Order of two Bloch levels at Y in an orthorhombic lattice with space group Pmna

A particle in the infinite continuum has H = −∇² + V, with

V = 0.8 C₁ − 0.4 C₂ − 0.6 C₃
C₁ = cos x cos z
C₂ = sin y sin z
C₃ = cos x cos y cos z

The coordinates are the phases bᵢ·r of the cell's reciprocal basis, so ∇² = ∂x² + 1.5∂y² + 0.5∂z², with energies in units of ħ²b₁²/2m. Reciprocal vectors G = (h, j, l) have integer entries, and |G|² = h² + 1.5j² + 0.5l².

At Bloch vector k = (0, 1/2, 0), sector A is even under (x, y, z) → (−x, y, z), (x + π, y, −z + π) and (x + π, −y, z + π). Sector B is even under (−x, y, z) and (−x + π, y, −z + π), and odd under (x + π, −y, z + π). Bound their lowest levels, E_A and E_B, and Δ = E_B − E_A.

Bounds are rounded outwards (lower ones down, upper ones up), and each term in a sum's upper bound is rounded up. Percentages, and bounds on Δ for this V, come from the printed numbers.

Term by term V ≥ −(0.8×1 + 0.4×1 + 0.6×1) = −1.8, and subdividing the cell proves V ≥ v = −1.41.

Sector A has symmetrized waves of kinetic energy 0.375, 0.875, 1.875, …, of which five are needed.

function | kinetic energy t | mean square
f₁ = cos(y/2) | 0.375 | 1/2
f₂ = sin(y/2) sin z | 0.875 | 1/4
f₃ = cos x cos(y/2) cos z | 1.875 | 1/8
f₄ = sin(3y/2) sin z | 3.875 | 1/4
f₅ = cos x cos(3y/2) cos z | 4.875 | 1/8

C₁f₁ = f₃
C₂f₁ = (1/2) f₂ + (1/2) f₄
C₃f₁ = (1/2) f₃ + (1/2) f₅
Vf₁ = −0.2 f₂ + 0.5 f₃ − 0.2 f₄ − 0.3 f₅

So f₁ has energy θ = 0.375, and squared couplings (after normalization) w₂ = 0.2²/2 = 0.02, w₃ = 0.5²/4 = 0.0625, w₄ = 0.2²/2 = 0.02 and w₅ = 0.3²/4 = 0.0225. Orthogonal to f₁, H ≥ t + v ≥ 0.875 − 1.41 = −0.535. By the Schur complement, any E below −0.535 with Σ w/(t + v − E) ≤ θ − E is a lower bound. At E = −0.56 the sum is 0.02/0.025 + 0.0625/1.025 + 0.02/3.025 + 0.0225/4.025 ≤ 0.800 + 0.061 + 0.007 + 0.006 = 0.874, and θ − E = 0.935, so E_A ≥ −0.56. Temple's inequality gives nothing from f₁, since −0.535, the bound on the sector's second level, doesn't exceed θ. V averages 0 in f₃, so f₁ + u f₃ has energy (0.375 + 0.25 u + 0.46875 u²)/(1 + 0.25 u²), and u = −0.32 gives E_A ≤ 0.34.

Sector B starts at t = 0.375, 0.875, 1.875, …, of which five are needed.

function | t | mean square
g₁ = sin(y/2) | 0.375 | 1/2
g₂ = cos(y/2) sin z | 0.875 | 1/4
g₃ = cos x sin(y/2) cos z | 1.875 | 1/8
g₄ = cos(3y/2) sin z | 3.875 | 1/4
g₅ = cos x sin(3y/2) cos z | 4.875 | 1/8

C₁g₁ = g₃
C₂g₁ = (1/2) g₂ − (1/2) g₄
C₃g₁ = −(1/2) g₃ + (1/2) g₅
Vg₁ = −0.2 g₂ + 1.1 g₃ + 0.2 g₄ − 0.3 g₅

Here θ = 0.375, and w₂ = 0.2²/2 = 0.02, w₃ = 1.1²/4 = 0.3025, w₄ = 0.2²/2 = 0.02 and w₅ = 0.3²/4 = 0.0225. E must stay below 0.875 − 1.41 = −0.535. At E = −0.57 the sum is 0.02/0.035 + 0.3025/1.035 + 0.02/3.035 + 0.0225/4.035 ≤ 0.572 + 0.293 + 0.007 + 0.006 = 0.878, and θ − E = 0.945, so E_B ≥ −0.57. Temple fails, as −0.535 ≤ θ. V averages 0 in g₃, so g₁ + u g₃ has energy (0.375 + 0.55 u + 0.46875 u²)/(1 + 0.25 u²), and u = −0.65 gives E_B ≤ 0.20.

So far −0.91 ≤ Δ ≤ 0.76, which leaves the order open. Now let P project on a sector's n functions of least kinetic energy, listed above or not. Ritz's upper bound ignores the rest. Schur's lower bound keeps the couplings to them, but lowers V to −1.41 among them. Aronszajn's lowers W = V + 1.41 ≥ 0 to WP(PWP)⁻¹PW, and also bounds the second level, which Temple's inequality needs.

sector | n | Ritz (upper) | Schur | Aronszajn | Temple | (upper − best lower)/splitting | time
A | 1 | 0.38 | −0.56 | −0.55 | no bound | 678% | 4 ms
A | 3 | 0.301 | 0.275 | 0.276 | 0.175 | 18% | 4 ms
A | 7 | 0.2906 | 0.2823 | 0.2827 | 0.2426 | 5.8% | 4 ms
A | 16 | 0.284800 | 0.284716 | 0.284717 | 0.283600 | 0.060% | 3 ms
A | 36 | 0.2847299 | 0.2847278 | 0.2847279 | 0.2846863 | 0.0015% | 5 ms
B | 1 | 0.38 | −0.57 | −0.55 | no bound | 678% | 4 ms
B | 3 | 0.170 | 0.131 | 0.136 | 0.040 | 25% | 4 ms
B | 7 | 0.159 | 0.143 | 0.144 | 0.085 | 11% | 5 ms
B | 16 | 0.14771 | 0.14748 | 0.14749 | 0.14527 | 0.16% | 5 ms
B | 36 | 0.1475180 | 0.1475131 | 0.1475132 | 0.1474324 | 0.0035% | 7 ms
B | 82 | 0.14751359 | 0.14751358 | 0.14751358 | 0.14751350 | 7.3×10⁻⁶% | 14 ms

Hence −0.13721632 ≤ Δ ≤ −0.13721431, and B is lower. Among all the levels at this k (uncertified), E_A is band 2 and E_B is band 1.

First-order perturbation theory gives Δ = 0, missing the splitting. Second order gives 0.375 − 0.02/0.5 − 0.0625/1.5 − 0.02/3.5 − 0.0225/4.5 ≈ 0.28262 for A, which is provably too low, by about 1.5% of |Δ|. For B it gives 0.375 − 0.02/0.5 − 0.3025/1.5 − 0.02/3.5 − 0.0225/4.5 ≈ 0.12262, which is provably too low, by about 18% of |Δ|.

With λV in place of V, the two unrounded second-order sums predict Δ ≈ −0.16 λ².

λ | predicted | certified Δ
−1 | −0.160 | [−0.138, −0.137]
0.25 | −0.0100 | [−0.00988, −0.00987]
0.5 | −0.0400 | [−0.0382, −0.0381]
1 | −0.160 | [−0.138, −0.137]
2 | −0.640 | [−0.432, −0.431]
4 | −2.56 | [−1.10, −1.09]